The anatomy of a DQG certificate for cyclic CH₃BS, (8e, 8o)

The model geometry is Cs, with these bond lengths in Å: C–S 1.87; B–C 1.54; B–S 1.74; C–H1, C–H2 1.09; B–H3 1.19. Angles: H1–C–B 121°, H3–B–C 149°. Dihedrals: H1–C–B–S −102°, S–C–B–H3 180°. H is the Coulomb Hamiltonian of 8 electrons in the 8 natural orbitals of a ¹A′ CASSCF/cc-pVDZ solution, with 11 inner orbitals (9 a′, 2 a″) kept full. This finite model is defined by its integrals in double precision, and its lower bounds say nothing about the continuum.

Orbitals (Cs labels; main atomic weights):
1 (a′): σ(B–C); C 2p 42%, B 2p 26%, B 2s 11%
2 (a″): mixed; S 3p 83%, B 2p 14%
3 (a′): σ(B–S); S 3p 67%, B 2p 21%
4 (a′): σ(C–S); S 3p 53%, C 2p 38%
5 (a′): σ*(C–S); C 2p 42%, S 3p 37%
6 (a″): mixed; B 2p 53%, S 3p 13%, non-valence 30%
7 (a′): σ*(B–S); S 3p 28%, B 2p 23%, non-valence 29%
8 (a′): σ*(B–C); B 2p 28%, B 2s 25%, C 2p 23%

The determinant Φ with occupations |22220000⟩ lies at −461.8161 hartree. E is H's lowest singlet eigenvalue, in millihartree (mEh) from there, and −E will be called the correlation energy. Which spin and symmetry blocks of the D, Q and G conditions carry the lower bound, and which squares hold its slack?

Energy bounds are rounded outwards (lower ones down, upper ones up). The gaps and percentages that follow come from the printed numbers, except the channels' shares in Φ and Ψ, which are rounded to add up to 100%.

⟨H⟩ is linear in the one- and two-electron density matrices (the moments), so its minimum under conditions that every state obeys is a lower bound, here certified in interval arithmetic. The minimizing moments are called the optimum. With annihilators a, occupations n = a†a and their total N, ⟨B†B⟩ ≥ 0 for any linear combination B of monomials aa (D), a†a† (Q) or a†a (G). For aaa (T1) or a†aa (T2), the three-electron terms cancel in ⟨B†B + BB†⟩ ≥ 0. T2′ is ⟨B†B + CC†⟩ ≥ 0, where C is of type a†aa and B adds single annihilators to it. The moments are spin-invariant, and obey the sum rules ⟨X(N − 8)⟩ = ⟨XS_z⟩ = 0 for X = 1 or a†a. So the 8 electrons form 10 singlet and 18 triplet pairs, as do the 8 holes. The singlet operators are P(p,q) = (a_p↑a_q↓ + a_q↑a_p↓)/√2, P(p,p) = a_p↑a_p↓ and C(p,q) = (a†_p↑a_q↑ + a†_p↓a_q↓)/√2, and the triplets are represented by R(p,q) = a_p↑a_q↑ and M(p,q) = a†_p↑a_q↓. Each condition thus splits into a singlet and a triplet channel, which are matrices with a row for each operator.

Full CI (924 ¹A′ functions) gives a state Ψ with the leading weights |22220000⟩ 0.942, |22202000⟩ 0.011, |20220200⟩ 0.0054, |21120110⟩ 0.0048, |02220002⟩ 0.0045, |12211001⟩ 0.0042 and occupations 1.982, 1.972, 1.969, 1.958, 0.046, 0.031, 0.024, 0.019. Ψ proves E ≤ −81.504 and is numerically exact, so a lower bound's gap to that is its own slack. DQG gives E ≥ −92.69 in 0.5 s, a gap of 11.186 mEh, or 14% of the correlation energy.

The multipliers found write H − L = Σ w B†B, with L the bound and w ≥ 0 in mEh, up to the sum rules and the spin average. So in Φ the squares add up to −L = 92.69 mEh. These are the largest, with the leading terms of each normalized B (all such details are uncertified).
block | terms of B that annihilate Φ | its other terms | w | ⟨B†B⟩ in Φ | product
G singlet A′ | 0.41 C(8,8) − 0.41 C(4,5) + 0.30 C(1,8) + … | 0.37 C(1,1) − 0.19 C(2,2) − 0.17 C(3,3) − 0.10 C(5,4) + 0.08 C(6,2) + … | 1147 | 0.024 | 27.5
G singlet A′ | 0.80 C(1,8) + 0.27 C(3,7) − 0.24 C(2,6) + … | −0.14 C(1,1) + 0.12 C(4,4) + 0.08 C(8,1) − 0.07 C(6,2) + 0.06 C(7,3) + … | 948 | 0.021 | 19.9
G singlet A′ | 0.48 C(3,7) − 0.38 C(2,6) − 0.29 C(1,8) + … | 0.23 C(1,1) − 0.17 C(3,3) − 0.11 C(2,2) − 0.08 C(6,2) − 0.06 C(5,3) + … | 541 | 0.018 | 9.74
Q singlet A′ | 0.56 P†(3,3) + 0.49 P†(2,2) + 0.35 P†(4,4) + … | 0.09 P†(6,6) + 0.08 P†(7,7) + 0.08 P†(5,5) + 0.03 P†(8,8) + … | 299 | 0.021 | 6.28
That is 68% of the sum.

In Ψ they add up to the gap, and the bound would be exact if every B annihilated Ψ. These are the largest there.
block | terms of B that annihilate Φ | its other terms | w | ⟨B†B⟩ in Ψ | product
G singlet A′ | 0.41 C(8,8) − 0.41 C(4,5) + 0.30 C(1,8) + … | 0.37 C(1,1) − 0.19 C(2,2) − 0.17 C(3,3) − 0.10 C(5,4) + 0.08 C(6,2) + … | 1147 | 0.00059 | 0.677
G singlet A′ | 0.48 C(3,7) − 0.38 C(2,6) − 0.29 C(1,8) + … | 0.23 C(1,1) − 0.17 C(3,3) − 0.11 C(2,2) − 0.08 C(6,2) − 0.06 C(5,3) + … | 541 | 0.00099 | 0.536
G singlet A′ | 0.80 C(1,8) + 0.27 C(3,7) − 0.24 C(2,6) + … | −0.14 C(1,1) + 0.12 C(4,4) + 0.08 C(8,1) − 0.07 C(6,2) + 0.06 C(7,3) + … | 948 | 0.00052 | 0.493
G triplet A′ | 0.69 M(1,8) − 0.30 M(1,1) − 0.28 M(8,8) + … | −0.06 M(8,1) + 0.04 M(5,4) − 0.02 M(7,3) + 0.02 M(8,4) + 0.01 M(8,3) + … | 609 | 0.00080 | 0.487
That is 20% of the sum.

Each channel's share of those two sums, over all its squares before rounding, and the bound without it:
channel | rows | in Φ | in Ψ | E ≥ without it | factor on the gap
D singlet | 36 | 7% | 8% | −95.55 | ×1.26
D triplet | 28 | < 1% | 2% | −92.96 | ×1.02
Q singlet | 36 | 10% | 12% | −97.05 | ×1.39
Q triplet | 28 | < 1% | 4% | −92.95 | ×1.02
G singlet | 64 | 72% | 51% | −426 | ×30.8
G triplet | 64 | 11% | 23% | −100.41 | ×1.69

Without the G singlet, the optimum violates G, for example on orbitals 1 [σ(B–C)], 3 [σ(B–S)], 4 [σ(C–S)], 5 [σ*(C–S)], 7 [σ*(B–S)] and 8 [σ*(B–C)]. Take B₁ = a†₅↑a₄↑, B₂ = a†₃↑a₇↑ and B₃ = a†₁↑a₈↑.
rounded mean of | Ψ | optimum
B₁†B₁ = n₄↑(1−n₅↑) = n₄↑ − n₄↑n₅↑ | 0.972 | 0.905
B₂†B₂ = (1−n₃↑)n₇↑ = n₇↑ − n₃↑n₇↑ | 0.007 | 0.088
B₃†B₃ = (1−n₁↑)n₈↑ = n₈↑ − n₁↑n₈↑ | 0.008 | 0.068
B₁†B₂ = a†₄↑a₅↑a†₃↑a₇↑ = −a†₃↑a†₄↑a₇↑a₅↑ | −0.026 | −0.245
B₁†B₃ = a†₄↑a₅↑a†₁↑a₈↑ = −a†₁↑a†₄↑a₈↑a₅↑ | 0.023 | 0.213
B₂†B₃ = a†₇↑a₃↑a†₁↑a₈↑ = −a†₁↑a†₇↑a₈↑a₃↑ | 0.002 | 0.002
For B = B₁ + 2B₂ − 2B₃, the last column gives ⟨B†B⟩ = 0.905 + 4×0.088 + 4×0.068 − 4×0.245 − 4×0.213 − 8×0.002 = −0.319, against 0.820 in Ψ.

Without the G triplet, the optimum violates G, for example on orbitals 2, 6 [mixed]. Take B₁ = a†₂↑a₂↓ and B₂ = a†₆↑a₆↓.
rounded mean of | Ψ | optimum
B₁†B₁ = (1−n₂↑)n₂↓ = n₂↓ − n₂↑n₂↓ | 0.0072 | 0.0048
B₂†B₂ = (1−n₆↑)n₆↓ = n₆↓ − n₆↑n₆↓ | 0.0072 | 0.0034
B₁†B₂ = a†₂↓a₂↑a†₆↑a₆↓ = a†₂↓a†₆↑a₆↓a₂↑ | −0.0065 | −0.0078
In the last column the cross term's size exceeds the Cauchy–Schwarz limit √(0.0048×0.0034) = 0.0040. For B = B₁ + B₂, ⟨B†B⟩ = 0.0048 + 0.0034 − 2×0.0078 = −0.0074, against 0.0014 in Ψ.

Without the Q singlet, the optimum violates Q, for example on orbitals 3 [σ(B–S)], 4 [σ(C–S)] and 5 [σ*(C–S)]. Take B₁ = a†₅↑a†₅↓, B₂ = a†₄↑a†₄↓ and B₃ = a†₃↑a†₃↓.
rounded mean of | Ψ | optimum
B₁†B₁ = (1−n₅↑)(1−n₅↓) = 1 − n₅↑ − n₅↓ + n₅↑n₅↓ | 0.969 | 0.971
B₂†B₂ = (1−n₄↑)(1−n₄↓) = 1 − n₄↑ − n₄↓ + n₄↑n₄↓ | 0.014 | 0.013
B₃†B₃ = (1−n₃↑)(1−n₃↓) = 1 − n₃↑ − n₃↓ + n₃↑n₃↓ | 0.007 | 0.008
B₁†B₂ = a₅↓a₅↑a†₄↑a†₄↓ = a†₄↑a†₄↓a₅↓a₅↑ | −0.105 | −0.118
B₁†B₃ = a₅↓a₅↑a†₃↑a†₃↓ = a†₃↑a†₃↓a₅↓a₅↑ | −0.044 | −0.070
B₂†B₃ = a₄↓a₄↑a†₃↑a†₃↓ = a†₃↑a†₃↓a₄↓a₄↑ | 0.005 | −0.005
For B = B₁ + 4B₂ + 3B₃, the last column gives ⟨B†B⟩ = 0.971 + 16×0.013 + 9×0.008 − 8×0.118 − 6×0.070 − 24×0.005 = −0.233, against 0.272 in Ψ.

Without the D singlet, the optimum violates D, for example on orbitals 1 [σ(B–C)], 6 [mixed] and 8 [σ*(B–C)]. Take B₁ = a₁↓a₁↑, B₂ = a₆↓a₆↑ and B₃ = a₈↓a₈↑.
rounded mean of | Ψ | optimum
B₁†B₁ = n₁↑n₁↓ | 0.987 | 0.986
B₂†B₂ = n₆↑n₆↓ | 0.008 | 0.010
B₃†B₃ = n₈↑n₈↓ | 0.006 | 0.007
B₁†B₂ = a†₁↑a†₁↓a₆↓a₆↑ | −0.012 | −0.046
B₁†B₃ = a†₁↑a†₁↓a₈↓a₈↑ | −0.069 | −0.077
B₂†B₃ = a†₆↑a†₆↓a₈↓a₈↑ | 0.001 | −0.006
For B = B₁ + 5B₂ + 7B₃, the last column gives ⟨B†B⟩ = 0.986 + 25×0.010 + 49×0.007 − 10×0.046 − 14×0.077 − 70×0.006 = −0.379, against 0.465 in Ψ.

Dropping a single symmetry block of G gives these lower bounds, and factors on the gap.
symmetry | rows | singlet | triplet
A′ | 40 | −424 (×30.6) | −99.47 (×1.61)
A″ | 24 | −99.44 (×1.60) | −93.21 (×1.05)

Adding three-index channels to DQG, one at a time:
added | rows | E ≥ | gap closed | seconds
T1 doublet | 168 | −85.25 | 67% | 0.9
T1 quartet | 56 | −89.96 | 24% | 0.6
T2′ doublet | 520 | −81.855 | 97% | 5.8
T2′ quartet | 224 | −84.91 | 70% | 1.2
all four | 968 | −81.855 | 97% | 8.5